Lehmann's bounds on four ¹Σ⁺ levels of BeLiHe⁷⁺ (line with spacings R and 3R/2, R = 0.8 bohr)

Two electrons move in the continuum around fixed nuclei: Li, He and Be lie on a line in that order, with spacings R and 3R/2, where R = 0.8. In atomic units Ĥ = h₁ + h₂ + 1/r₁₂, with h = −∇²/2 − 3/r_Li − 2/r_He − 4/r_Be. Energies omit the nuclear repulsion, 6/0.8 + 8/1.2 + 12/2 ≈ 20.167. The point group is C∞v, of whose rotations about the z axis only multiples of 45° are used to sort the states. In the sector ¹Σ⁺ (totally symmetric), the levels are E₀ ≤ E₁ ≤ …, with each multiplet counted once. Enclose the lowest few together.

Energy bounds are rounded outwards (lower ones and ρ down, upper ones up), and certified gaps are rounded up. Heights above E₀ and their percentages come from the printed bounds.

The states of h below −1.96 are counted by the eigenvalues above 1 of its Birman–Schwinger kernel. Expanding that in 1950 Sturmians, with a bound on the rest, shows that eigenvalue number 29 is at most 0.98, so there are only 28: 10×σ + 5×π + 3×δ + φ. Gaussian orbitals |i⟩ approximate those, and 5×σ + 3×π + δ more allow for correlation. Bounds on their residuals prove h ≥ Σ eᵢ|i⟩⟨i| − 1.96(1 − P), where P projects on all 41. These are the main ones used below, with their radius about the centre of charge, their mean inverse distance from each kind of centre (which shows where they sit) and their e:

orbital | √⟨r²⟩ | ⟨1/r_Li⟩ | ⟨1/r_He⟩ | ⟨1/r_Be⟩ | e
1σ | 0.986 | 0.53 | 0.90 | 3.89 | −11.234
2σ | 0.970 | 2.51 | 1.84 | 0.69 | −9.520
3σ | 0.958 | 1.76 | 1.85 | 0.97 | −6.941
4σ | 1.6 | 0.63 | 0.87 | 0.87 | −4.363
5σ | 1.7 | 0.65 | 0.84 | 1.00 | −4.055

Without repulsion a configuration has its bare energy, the sum of its e. A state with an electron outside P is only known to lie above −11.234 − 1.96 = −13.194, a ceiling on every bound from these orbitals. Bazley's projection restores part of the repulsion: by Cauchy–Schwarz, 1/r₁₂ is at least the operator that is (Q r₁₂ Q)⁻¹ on a set Q of configurations and 0 elsewhere, so that replacement lowers every level.

Alone in Q, a configuration is lifted by 1/⟨r₁₂⟩, which is less than its true ⟨1/r₁₂⟩, while the others stay at their bare energies. The lowest few are:

sector | configuration | bare | ⟨r₁₂⟩ | bare + 1/⟨r₁₂⟩ | ⟨1/r₁₂⟩
¹Σ⁺ | (1σ)² | −11.234 − 11.234 = −22.468 | 0.5804 | −20.75 | 2.41
¹Σ⁺ | 1σ 2σ | −11.234 − 9.520 = −20.754 | 1.678 | −20.16 | 0.735
¹Σ⁺ | (2σ)² | −9.520 − 9.520 = −19.040 | 0.8089 | −17.80 | 1.70
¹Σ⁺ | 1σ 3σ | −11.234 − 6.941 = −18.175 | 1.426 | −17.47 | 1.00
¹Σ⁺ | 2σ 3σ | −9.520 − 6.941 = −16.461 | 0.8468 | −15.28 | 1.69
¹Σ⁺ | 1σ 4σ | −11.234 − 4.363 = −15.597 | 1.640 | −14.99 | 0.826
¹Σ⁺ | 1σ 5σ | −11.234 − 4.055 = −15.289 | 1.475 | −14.61 | 1.02

That projection supplies a ρ ≤ Eₙ. Take the lowest n Ritz functions ψ of K correlated Gaussians, with upper bounds λ and residuals r = (Ĥ − λ)ψ. If their matrix of (Ĥ − x)(Ĥ − ρ) has k negative eigenvalues, then at least k levels lie between x and ρ, so Eₙ₋ₖ > x. That is Lehmann's bound. Even with half its kinetic energy, h is certified to stay above −23. So with T the electrons' kinetic energy and any s > 0, Ĥ + c ≥ (T + s)/2 for c = 46 + s/2. Dividing the product by Ĥ + c gives a weighted bound, in which (ρ + c)μ takes the place of ‖r‖² when x is near λ, for a certified μ ≥ 2⟨r|(T + s)⁻¹|r⟩. For comparison, "one by one" estimates the gap from applying that to single functions from the top down, each taking as its ρ the better of the result for the level above and Bazley's bound on it.

¹Σ⁺ has 15·16/2 (σ⊗σ) + 8·9/2 (π⊗π) + 4·5/2 (δ⊗δ) + 1·2/2 (φ⊗φ) = 167 configurations. With Q made from the lowest orbitals:

orbitals | size of Q | E₀ ≥ | E₁ ≥ | E₂ ≥ | E₃ ≥ | E₄ ≥
1 | 1 | −20.754 | −20.745 | −19.040 | −18.175 | −16.461
2 | 3 | −20.744 | −20.087 | −18.175 | −17.767 | −16.461
3 | 6 | −20.729 | −20.035 | −17.715 | −17.377 | −15.597
5 | 7 | −20.727 | −20.035 | −17.711 | −17.376 | −15.597
8 | 13 | −20.700 | −20.030 | −17.691 | −17.369 | −15.289
12 | 25 | −20.678 | −20.020 | −17.661 | −17.326 | −15.160
18 | 47 | −20.668 | −20.016 | −17.649 | −17.311 | −15.136
28 | 77 | −20.659 | −20.012 | −17.639 | −17.301 | −15.124
34 | 113 | −20.640 | −20.005 | −17.602 | −17.283 | −15.084
41 | 167 | −20.536 | −19.947 | −17.544 | −17.241 | −15.010

Take n = 4, ρ = −15.01, s = 10 and c = 51. In brackets is each Ritz value's gap to its weighted lower bound, with both rounded outwards:

K | λ₀ | λ₁ | λ₂ | λ₃ | seconds
8 | −20.064 (14.100) | −19.461 (9.907) | −16.600 (8.005) | −16.357 (7.766) | 0.5
16 | −20.310 (1.865) | −19.702 (2.193) | −17.270 (4.353) | −16.970 (4.417) | 0.9
32 | −20.401 (0.383) | −19.811 (0.510) | −17.404 (1.393) | −17.128 (1.629) | 1.9
64 | −20.423 (0.069) | −19.840 (0.098) | −17.445 (0.288) | −17.179 (0.298) | 4.7
128 | −20.4275 (0.0088) | −19.845 (0.012) | −17.453 (0.036) | −17.187 (0.040) | 14
256 | −20.42796 (0.00093) | −19.8455 (0.0014) | −17.4539 (0.0038) | −17.1881 (0.0043) | 51

At K = 256, the certified gaps compare with the estimates from the matrix's diagonal alone:

level | ‖r‖²/(ρ − λ) | unweighted gap | μ(ρ + c)/(ρ − λ) | weighted gap | one by one
E₀ | 4.09/5.41796 ≈ 0.75 | 0.85 | 0.000138·35.99/5.41796 ≈ 0.00092 | 0.00093 | 0.0074
E₁ | 5.05/4.8355 ≈ 1.0 | 1.1 | 0.000173·35.99/4.8355 ≈ 0.0013 | 0.0014 | 0.0025
E₂ | 1.88/2.4439 ≈ 0.77 | 1.8 | 0.000248·35.99/2.4439 ≈ 0.0037 | 0.0038 | 0.032
E₃ | 4.57/2.1781 ≈ 2.1 | 1.1 | 0.000257·35.99/2.1781 ≈ 0.0042 | 0.0043 | 0.0042

level | leading configurations (uncertified) | best enclosure | height above E₀
E₀ | (1σ)² 61%, 1σ 2σ 38% | [−20.42889, −20.42796] | —
E₁ | 1σ 2σ 60%, (1σ)² 36% | [−19.8469, −19.8455] | [0.58106, 0.58339] (±0.20%)
E₂ | (2σ)² 97% | [−17.4577, −17.4539] | [2.97026, 2.97499] (±0.080%)
E₃ | 1σ 3σ 96% | [−17.1924, −17.1881] | [3.23556, 3.24079] (±0.081%)